Moment hierarchy for the spin-1/2 Heisenberg model on a bond-depleted diamond lattice, J = (1, 1, 0.2, 0.5)

Spins 1/2 sit on an infinite diamond lattice with 1/3 of its bonds removed. Its 3D cell has six sites (A, B1, B2, C1, C2, D), and B1(−1,0,0) is B1 shifted by (−1,0,0) cells. Each cell's eight bonds form four symmetry classes:
class 1, J₁ = 1: A–B1, A–B2 (making three-site paths)
class 2, J₂ = 1: B1–C1, B2–C2 (making dimers)
class 3, J₃ = 0.2: A–B1(−1,0,0), A–B2(0,1,0) (making three-site paths)
class 4, J₄ = 0.5: C1–D(1,1,1), C2–D (making three-site paths)
H = Σ J Sᵢ·Sⱼ counts each bond once, with ħ = 1. Bound the ground-state energy per site, e.

Bounds and proved ranges are rounded outwards (lower ends down, upper ends up), and a tiny safety margin can shift even round values. Gaps and percentages come from the printed numbers.

Let c₁, c₂, c₃, c₄ be the means of ⟨S·S⟩ over each class. Then e = (1/3)c₁ + (1/3)c₂ + (1/15)c₃ + (1/6)c₄. Squares give a first bound. Their four-spin terms cancel by S×S = iS, and an unbonded pair is given its extreme S·S.
Let S be B1's spin, and L₁ the spin of A, L₂ the spin of C1 and L₃ the spin of A(1,0,0). For U = −2.04 S − 0.5 L₁ − 0.5 L₂ − 0.08 L₃ + iS×(L₁ + L₂ + 0.16 L₃) and V = 1.02 + S·(L₁ + L₂ + 0.16 L₃),
  0 ≤ U†·U + V² = 4.1616 + 6.16 S·L₁ + 6.16 S·L₂ + 1.2544 S·L₃ + L₁² + 2L₁·L₂ + 0.32 L₁·L₃ + L₂² + 0.32 L₂·L₃ + 0.0256 L₃².
On average S·L₁ = c₁, S·L₂ = c₂, S·L₃ = c₃, L₁² = 0.75, L₁·L₂ ≤ 0.25, L₁·L₃ ≤ 0.25, L₂² = 0.75, L₂·L₃ ≤ 0.25 and L₃² = 0.75, so 6.16 c₁ + 6.16 c₂ + 1.2544 c₃ ≥ −6.3408.
Let S be D's spin, and L₄ the sum over C1(−1,−1,−1), C2. For U = −2S − 0.5 L₄ + iS×L₄ and V = 1 + S·L₄,
  0 ≤ U†·U + V² = 4 + 6S·L₄ + L₄².
On average S·L₄ = 2c₄ and L₄² ≤ 2, so 12c₄ ≥ −6.
Multiplying by 0.05411 and 1/72 and adding gives e ≥ −0.42644 + R, with the remainder R = 0.00002 c₁ + 0.00002 c₂ − 0.00121 c₃ (rounded away from zero). Since c₁ ≥ −3/4, c₂ ≥ −3/4 and c₃ ≤ 1/4, R ≥ −0.00034. So e ≥ −0.4268.

Any state bounds e from above. These repeat a unit along the given cell vectors, perhaps with commuting or disjoint gates on top, so that interval arithmetic can evaluate them on the infinite lattice.
optimized unit | repeated by | e ≤
six unentangled spins | (1,0,0) (0,1,0) (0,0,1) | −0.225 + 10⁻⁶
six spins with 8 commuting gates exp(−iθSᶻSᶻ), one a bond, in local axes | (1,0,0) (0,1,0) (0,0,1) | −0.3516
one 12-site cluster | (1,0,0) (0,2,0) (0,0,1) | −0.3693
one 12-site cluster joined by two 4-site gates | (1,1,0) (1,−1,0) (0,1,1) | −0.3734

The matrix ⟨P†Q⟩ over any list of operators is positive semidefinite in every state. A ground state averaged over symmetries keeps its energy, so entries can be equated under translations and 2 point operations, and many vanish or coincide by spin symmetries and time reversal. Optimizing over the remaining entries, or moments, is a semidefinite program, whose dual certificate is verified in interval arithmetic. Lists are centred on A, B1, C1 and D, with 1 included, and reach is the sum of an operator's sites' distances from the centre, in bonds. For example, with A, B1, B1(−1,0,0) as sites 0 to 2, the matrix's real part, summed over components, includes
P \ Q | S₀ | S₁ | S₂ | iS₀×S₁ | iS₀×S₂
S₀ | 3/4 | c₁ | c₃ | −c₁ | −c₃
S₁ | c₁ | 3/4 | ⟨S₁·S₂⟩ | c₁ | 0
S₂ | c₃ | ⟨S₁·S₂⟩ | 3/4 | 0 | c₃
iS₀×S₁ | −c₁ | c₁ | 0 | 3/8 − (1/2)c₁ | (1/2)⟨S₁·S₂⟩
iS₀×S₂ | −c₃ | 0 | c₃ | (1/2)⟨S₁·S₂⟩ | 3/8 − (1/2)c₃

rung | operators added (how many at each centre) | moments | e ≥ | relative gap to −0.3734 | uncertified c₁, c₂, c₃, c₄ | seconds
1 | Sᵢ to reach 1 (5+4+3+3) | 13 | −0.6751 | 81% | −0.75, −0.75, −0.75, −0.75 | <0.1
2 | Sᵢ to reach 3 (29+24+13+9) | 179 | −0.6751 | 81% | −0.75, −0.75, −0.75, −0.75 | <0.1
3 | Sᵢ·Sⱼ on bonds to reach 3 (12+10+5+4) | 226 | −0.5010 | 34% | −0.57, −0.57, −0.35, −0.58 | <0.1
4 | Sᵢ×Sⱼ on bonds to reach 5 (28+23+12+8) | 600 | −0.3956 | 5.9% | −0.43, −0.51, −0.17, −0.43 | 0.2
5 | rank-2 SᵢSⱼ on bonds to reach 3 (12+10+5+4) | 600 | −0.3956 | 5.9% | −0.43, −0.51, −0.17, −0.43 | 0.2
6 | products of spins two steps apart to reach 2 (42+30+12+9) | 1201 | −0.3934 | 5.4% | −0.43, −0.50, −0.15, −0.43 | 1
7 | three-spin products to reach 2 (24+12+4+4) | 1312 | −0.3922 | 5.0% | −0.43, −0.50, −0.14, −0.43 | 1
8 | Sᵢ to reach 4 (53+47+27+21); Sᵢ·Sⱼ on bonds to reach 5 (28+23+12+8); Sᵢ×Sⱼ on bonds to reach 7 (56+48+26+20); rank-2 SᵢSⱼ on bonds to reach 5 (28+23+12+8); three-spin products to reach 3 (56+40+16+12) | 3974 | −0.3880 | 3.9% | −0.42, −0.51, −0.13, −0.41 | 29
Rank 2 is the symmetric traceless part of the tensor product, and pairs two steps apart get all three products. Three-spin products live on connected triples, as Sᵢ(Sⱼ·Sₖ) and Sᵢ·(Sⱼ×Sₖ). The levels of a two-arm star require 2c₁ ≥ −1, but rungs 1, 2 and 3 have −1.50, −1.50 and −1.14. Rung 4 has −0.86.

Starting from rung 7's −0.3922, each group of operators is either dropped or extended by one shell, and the extensions' gains were used to choose rung 8:
operators | e ≥ if dropped | next reach (how many) | moments | e ≥ if extended
Sᵢ | −0.4061 | 4 (53+47+27+21) | 2035 | −0.3910
Sᵢ·Sⱼ on bonds | −0.3924 | 5 (28+23+12+8) | 1601 | −0.3922
Sᵢ×Sⱼ on bonds | −0.4036 | 7 (56+48+26+20) | 2446 | −0.3902
rank-2 SᵢSⱼ on bonds | −0.3922 | 5 (28+23+12+8) | 1601 | −0.3922
products of spins two steps apart | −0.3934 | 4 (102+87+36+21) | 2813 | −0.3916
three-spin products | −0.3934 | 3 (56+40+16+12) | 1637 | −0.3909
Dropping Sᵢ costs most, 0.0139 or 74% of that rung's gap. Of the extensions that were run, that of Sᵢ×Sⱼ on bonds gains most, 0.002 or 11% of that rung's gap. Adding Sᵢ·Sⱼ on bonds gained 0.1741 at first, but only 0.0002 of that is lost by dropping them now.

Rung 8 raises the −0.4268 worked out above to −0.3880, with a separate certificate that isn't printed. So −0.3880 ≤ e ≤ −0.3734, which is 0.1484 to 0.1630 below the unentangled state's −0.225. Quantum Monte Carlo on 1536 sites at temperature 1/40 gives an uncertified −0.3765 ± 0.0001, 79% of the way from the lower bound to the upper. Minimizing and maximizing a mean under rung 7 and e ≤ −0.3734 bounds it too.
symmetry-averaged mean | rung 8, uncertified | best trial state | proved range
c₁ | −0.424 | −0.416 | −0.494 to −0.300
c₂ | −0.506 | −0.504 | −0.630 to −0.363
c₃ | −0.134 | −0.061 | not run
c₄ | −0.414 | −0.375 | −0.495 to −0.275
S·S on A–C1 (2 steps) | 0.211 | not run | 0.116 to 0.245
S·S on A–A(1,0,0) (2 steps) | 0.126 | not run | −0.205 to 0.236
S·S on A–D (3 steps) | −0.236 | not run | −0.458 to 0.019
S·S on A–B1(0,1,0) (3 steps) | −0.107 | not run | not run
S·S on A–C1(0,−1,0) (4 steps) | 0.111 | not run | not run

At other values of J₂, rung 7 and a state with commuting gates, its repeating unit and angles chosen afresh for each row, give these bounds, beside the rung's uncertified means:
J₂ | e ≥ | e ≤ | relative gap | c₁ | c₂ | c₃ | c₄ | S·S on A–C1
0.25 | −0.2826 | −0.2609 | 8.3% | −0.49 | −0.36 | −0.13 | −0.49 | 0.18
0.5 | −0.3152 | −0.2830 | 11% | −0.47 | −0.42 | −0.13 | −0.47 | 0.20
0.75 | −0.3521 | −0.3134 | 12% | −0.45 | −0.46 | −0.14 | −0.46 | 0.21
1.25 | −0.4356 | −0.3960 | 10% | −0.40 | −0.54 | −0.14 | −0.40 | 0.22
1.5 | −0.4822 | −0.4450 | 8.4% | −0.37 | −0.58 | −0.13 | −0.37 | 0.22
2 | −0.5832 | −0.5519 | 5.7% | −0.31 | −0.63 | −0.11 | −0.30 | 0.20